Moment hierarchy for the transverse-field Ising ferromagnet on the pendant-spin prismatic pentagonal lattice, J = (−1, −1, −1, −1, −1), h = 2.5

Spins 1/2 with Pauli matrices X, Y, Z sit on the infinite prismatic pentagonal lattice with one extra site hanging from every site. Its 2D cell has six sites (A, B1, B2, C1, C2, D), and B2(−1,0) is B2 shifted by (−1,0) cells. Each cell's eight bonds form five symmetry classes:
class 1, J₁ = −1: B1–B2, B1–B2(−1,0) (making chains)
class 2, J₂ = −1: A–B1, A–B2(0,−1) (making three-site paths)
class 3, J₃ = −1: A–A(1,0) (making chains)
class 4, J₄ = −1: B1–C1, B2–C2 (to the pendant sites, making dimers)
class 5, J₅ = −1: A–D (to the pendant sites, making dimers)
H = Σ J ZᵢZⱼ − h Σ Xᵢ counts each bond once, with h = 2.5. Bound the ground-state energy per site, e.

Bounds and proved ranges are rounded outwards (lower ends down, upper ends up). Gaps and percentages come from the printed numbers.

Let z₁, z₂, z₃, z₄, z₅ be the means of ⟨ZZ⟩ over each class and x(A), x(B), x(C), x(D) those of ⟨X⟩ over each letter's sites. Then e = −(1/3)z₁ − (1/3)z₂ − (1/6)z₃ − (1/3)z₄ − (1/6)z₅ − (5/12)x(A) − (5/6)x(B) − (5/6)x(C) − (5/12)x(D). Squares give a first bound. Products are symmetrized, so that anticommuting strings cancel, and a string outside H is bounded by ±1.
Call A site 0 and B1, B2(0,−1), A(1,0), A(−1,0), D sites 1 to 5, with T₁ = Z₀Z₁+Z₀Z₂, T₂ = Z₀Z₃+Z₀Z₄, T₃ = Z₀Z₅ and T₄ = X₀. For V = −1.2 + 0.1 T₁ + 0.2 T₂ + T₄,
  0 ≤ V² = 1.44 − 0.24 T₁ − 0.48 T₂ − 2.4 T₄ + 0.01 T₁² + 0.04 T₁T₂ + 0.2 T₁T₄ + 0.04 T₂² + 0.4 T₂T₄ + T₄².
On average T₁ = 2z₂, T₂ = 2z₃, T₄ = x(A), T₁² ≤ 4, T₁T₂ ≤ 4, T₁T₄ = 0, T₂² ≤ 4, T₂T₄ = 0 and T₄² = 1, so −0.48 z₂ − 0.96 z₃ − 2.4 x(A) ≥ −2.8.
Call B1 site 0 and B2, B2(−1,0), A, C1 sites 1 to 4, with T₁ = Z₀Z₁+Z₀Z₂, T₂ = Z₀Z₃, T₃ = Z₀Z₄ and T₄ = X₀. For V = −1.2 + 0.2 T₁ + 0.3 T₂ + T₄,
  0 ≤ V² = 1.44 − 0.48 T₁ − 0.72 T₂ − 2.4 T₄ + 0.04 T₁² + 0.12 T₁T₂ + 0.4 T₁T₄ + 0.09 T₂² + 0.6 T₂T₄ + T₄².
On average T₁ = 2z₁, T₂ = z₂, T₄ = x(B), T₁² ≤ 4, T₁T₂ ≤ 2, T₁T₄ = 0, T₂² = 1, T₂T₄ = 0 and T₄² = 1, so −0.96 z₁ − 0.72 z₂ − 2.4 x(B) ≥ −2.93.
Call C1 site 0 and B1 site 1, with T₁ = Z₀Z₁ and T₂ = X₀. For V = −1.1 + 0.4 T₁ + T₂,
  0 ≤ V² = 1.21 − 0.88 T₁ − 2.2 T₂ + 0.16 T₁² + 0.8 T₁T₂ + T₂².
On average T₁ = z₄, T₂ = x(C), T₁² = 1, T₁T₂ = 0 and T₂² = 1, so −0.88 z₄ − 2.2 x(C) ≥ −2.37.
Call D site 0 and A site 1, with T₁ = Z₀Z₁ and T₂ = X₀. For V = −1.1 + 0.4 T₁ + T₂,
  0 ≤ V² = 1.21 − 0.88 T₁ − 2.2 T₂ + 0.16 T₁² + 0.8 T₁T₂ + T₂².
On average T₁ = z₅, T₂ = x(D), T₁² = 1, T₁T₂ = 0 and T₂² = 1, so −0.88 z₅ − 2.2 x(D) ≥ −2.37.
Multiplying by 0.1736, 25/72, 25/66 and 0.1894 and adding gives e ≥ −2.85005 + R, with the remainder R = −0.000006 z₂ − 0.00002 z₃ + 0.000006 z₅ − 0.00003 x(A) + 0.00002 x(D) (rounded away from zero). Since z₂ ≤ 1, z₃ ≤ 1, z₅ ≥ −1, x(A) ≤ 1 and x(D) ≥ −1, R ≥ −0.00009. So e ≥ −2.8502.

Any state bounds e from above. These repeat a unit along the given cell vectors, perhaps with commuting or disjoint gates on top, so that interval arithmetic can evaluate them on the infinite lattice.
optimized unit | repeated by | e ≤
six unentangled spins | (1,0) (0,1) | −2.6046
six spins with 8 commuting gates exp(−iθSᶻSᶻ), one a bond, in local axes | (1,0) (0,1) | −2.6431
one 12-site cluster | (2,0) (1,−1) | −2.6371
one 16-site and one 8-site cluster joined by five 4-site gates | (3,−1) (1,1) | −2.6463

The matrix ⟨P†Q⟩ over any list of operators is positive semidefinite in every state. A ground state averaged over symmetries keeps its energy, so entries can be equated under translations and 4 point operations, and many vanish or coincide by spin symmetries and time reversal. Optimizing over the remaining entries, or moments, is a semidefinite program, whose dual certificate is verified in interval arithmetic. Lists are centred on A, B1, C1 and D, with 1 included, and reach is the sum of an operator's sites' distances from the centre, in bonds. For example, with A, B1, A(1,0), D as sites 0 to 3, the matrix's real part includes
P \ Q | Z₀ | Z₁ | Z₂ | Z₃ | iY₀
Z₀ | 1 | z₂ | z₃ | z₅ | x(A)
Z₁ | z₂ | 1 | ⟨Z₁Z₂⟩ | ⟨Z₁Z₃⟩ | 0
Z₂ | z₃ | ⟨Z₁Z₂⟩ | 1 | ⟨Z₂Z₃⟩ | 0
Z₃ | z₅ | ⟨Z₁Z₃⟩ | ⟨Z₂Z₃⟩ | 1 | 0
iY₀ | x(A) | 0 | 0 | 0 | 1

rung | operators added (how many at each centre) | moments | e ≥ | relative gap to −2.6463 | seconds
1 | X, Y, Z to reach 1 (18+15+6+6); H's own bond strings to reach 1 (5+4+1+1) | 61 | −2.7235 | 2.9% | <0.1
2 | X, Y, Z to reach 3 (132+102+45+60); H's own bond strings to reach 4 (23+17+4+5) | 651 | −2.6772 | 1.2% | 0.5
3 | other Pauli strings on bonds to reach 1 (40+32+8+8) | 1253 | −2.6627 | 0.62% | 1
4 | X, Y, Z to reach 4 (228+189+102+132); H's own bond strings to reach 6 (53+40+17+23); other Pauli strings on bonds to reach 4 (184+136+32+40) | 4258 | −2.6580 | 0.44% | 30

Starting from rung 3's −2.6627, each group of operators is either dropped or extended by one shell, and the extensions' gains were used to choose rung 4:
operators | e ≥ if dropped | next reach (how many) | moments | e ≥ if extended
X, Y, Z | −2.7036 | 4 (228+189+102+132) | 2112 | −2.6607
H's own bond strings | −2.6628 | 5 (47+36+14+19) | 1538 | −2.6627
other Pauli strings on bonds | −2.6772 | 3 (152+112+32+40) | 2567 | −2.6597
Dropping X, Y, Z costs most, 0.0409 or 249% of that rung's gap. Of the extensions that were run, that of other Pauli strings on bonds gains most, 0.003 or 18% of that rung's gap.

Rung 4 raises the −2.8502 worked out above to −2.6580, with a separate certificate that isn't printed. So −2.6580 ≤ e ≤ −2.6463, which is 0.0417 to 0.0534 below the unentangled state's −2.6046. Quantum Monte Carlo on 864 sites at temperature 1/10 gives an uncertified −2.6500 ± 0.0008. Minimizing and maximizing a mean under rung 3 and e ≤ −2.6463 bounds it too.
symmetry-averaged mean | rung 4, uncertified | best trial state | proved range
z₁ | 0.377 | 0.387 | 0.173 to 0.598
z₂ | 0.411 | 0.419 | 0.191 to 0.622
z₃ | 0.456 | 0.485 | not run
z₄ | 0.241 | 0.240 | not run
z₅ | 0.260 | 0.258 | not run
x(A) | 0.745 | 0.719 | not run
x(B) | 0.815 | 0.803 | not run
x(C) | 0.967 | 0.967 | not run
x(D) | 0.961 | 0.960 | ≥ 0.855
ZZ on A–C1 (2 steps) | 0.148 | not run | −0.028 to 0.334
ZZ on A–D(1,0) (2 steps) | 0.166 | not run | −0.046 to 0.402
ZZ on A–C2 (3 steps) | 0.123 | not run | −0.041 to 0.309
ZZ on A–C1(1,0) (3 steps) | 0.122 | not run | not run
ZZ on A–C2(1,0) (4 steps) | 0.113 | not run | not run

At other values of h, rung 3 and a state with commuting gates, its repeating unit and angles chosen afresh for each row, give these bounds, beside some of the rung's uncertified means:
h | e ≥ | e ≤ | relative gap | x(A) | x(B) | x(C) | x(D) | ZZ on A–C1
1 | −1.6072 | −1.6054 | 0.11% | 0.23 | 0.29 | 0.73 | 0.72 | 0.67
1.5 | −1.8952 | −1.8892 | 0.32% | 0.38 | 0.46 | 0.86 | 0.85 | 0.46
2 | −2.2506 | −2.2378 | 0.57% | 0.55 | 0.64 | 0.93 | 0.92 | 0.29
3 | −3.1204 | −3.1048 | 0.50% | 0.89 | 0.92 | 0.98 | 0.98 | 0.06
3.5 | −3.5996 | −3.5911 | 0.24% | 0.94 | 0.95 | 0.99 | 0.99 | 0.04
4.5 | −4.5757 | −4.5720 | 0.081% | 0.97 | 0.97 | 0.99 | 0.99 | 0.02